Inner projections for two particles on a sphere around a magnetic monopole, with softened dipolar repulsion

Two charged particles on a sphere that is pierced evenly by six flux quanta have H = ½(π₁² + π₂²) + V, with V = 8/(1 + r³) along the chord r, for unit radius. The π are kinetic momenta, every Landau level is kept, and there is no Zeeman term. E is the second level with total angular momentum 0, whose states are spatially symmetric.

Bounds are rounded outwards (lower ones down, upper ones up). Gaps come from the printed numbers.

Write the state as f(r) times the free state in the lowest Landau level. On f, H = 3 + K + V, and means ⟨…⟩ have the weight r¹³ on [0, 2]. Here Krᵏ = ¼k(k + 14) rᵏ − k(k + 12) rᵏ⁻², so Kr² = −28 + 8r² and Kr³ = −45r + (51/4)r³. Its levels are 0, 8, 18, 30, … ⟨Krᵏ⟩ = 0 and ⟨r⟩ = 28/15 give ⟨r²⟩ = 7/2, ⟨r³⟩ = 112/17, ⟨r⁴⟩ = 112/9, ⟨r⁵⟩ = 448/19, ⟨r⁶⟩ = 224/5, ⟨r⁷⟩ = 256/3, ⟨r⁸⟩ = 1792/11 and ⟨r⁹⟩ = 7168/23.

Schwarz's inequality gives V ≥ |g⟩⟨g|/⟨g²/V⟩ for any g. Choosing g = (K − ε)f makes this weaker repulsion solvable: it lifts as many of K's levels above ε as the quadratic form G = ⟨fg⟩ + ⟨g²/V⟩ has negative directions. Try f = 1 − (2/7)r², with Kf = 8 − (16/7)r² and 1/V = (1 + r³)/8:
⟨f²⟩ = ⟨1 − (4/7)r² + (4/49)r⁴⟩ = 1 − 2 + 64/63 = 1/63
⟨(1 + r³)f²⟩ = ⟨1 − (4/7)r² + r³ + (4/49)r⁴ − (4/7)r⁵ + (4/49)r⁷⟩ = 13733/142443.
So G = (13733/1139544)(ε − 8)² − (1/63)(ε − 8), negative from 8.000 to 9.317. Hence E − 3 ≥ 9.317.

At ε = 9.464, one of two levels must be lifted:
f = 1 − 0.0586r² − 0.12r³
g = −7.8232 + 5.4r + 0.0857904r² − 0.39432r³
⟨fg⟩ ≈ −0.0407167
⟨g²/V⟩ ≈ 0.0406952.
G ≈ −0.0000215 < 0, so E − 3 ≥ 9.464. Bazley's projection on 2, 3, 4, 8 and 16 of K's eigenfunctions gives 9.363, 9.4609, 9.46656, 9.466912943 and 9.466912977.

Building f from the first n of 1, r², r³, …, with Rayleigh–Ritz in the same, encloses E − 3. Gaps are relative to V's shift of this level, about 1.47.
n | lower | upper | gap | time
3 | 9.4648 | 9.4672 | 0.16% | 10 ms
4 | 9.466900 | 9.466914 | 0.00095% | 10 ms
6 | 9.46691231 | 9.46691301 | 4.8×10⁻⁵% | 20 ms
8 | 9.4669129758 | 9.4669129776 | 1.2×10⁻⁷% | 40 ms
So, with Bazley's lower bound, 12.466912977 ≤ E ≤ 12.4669129776.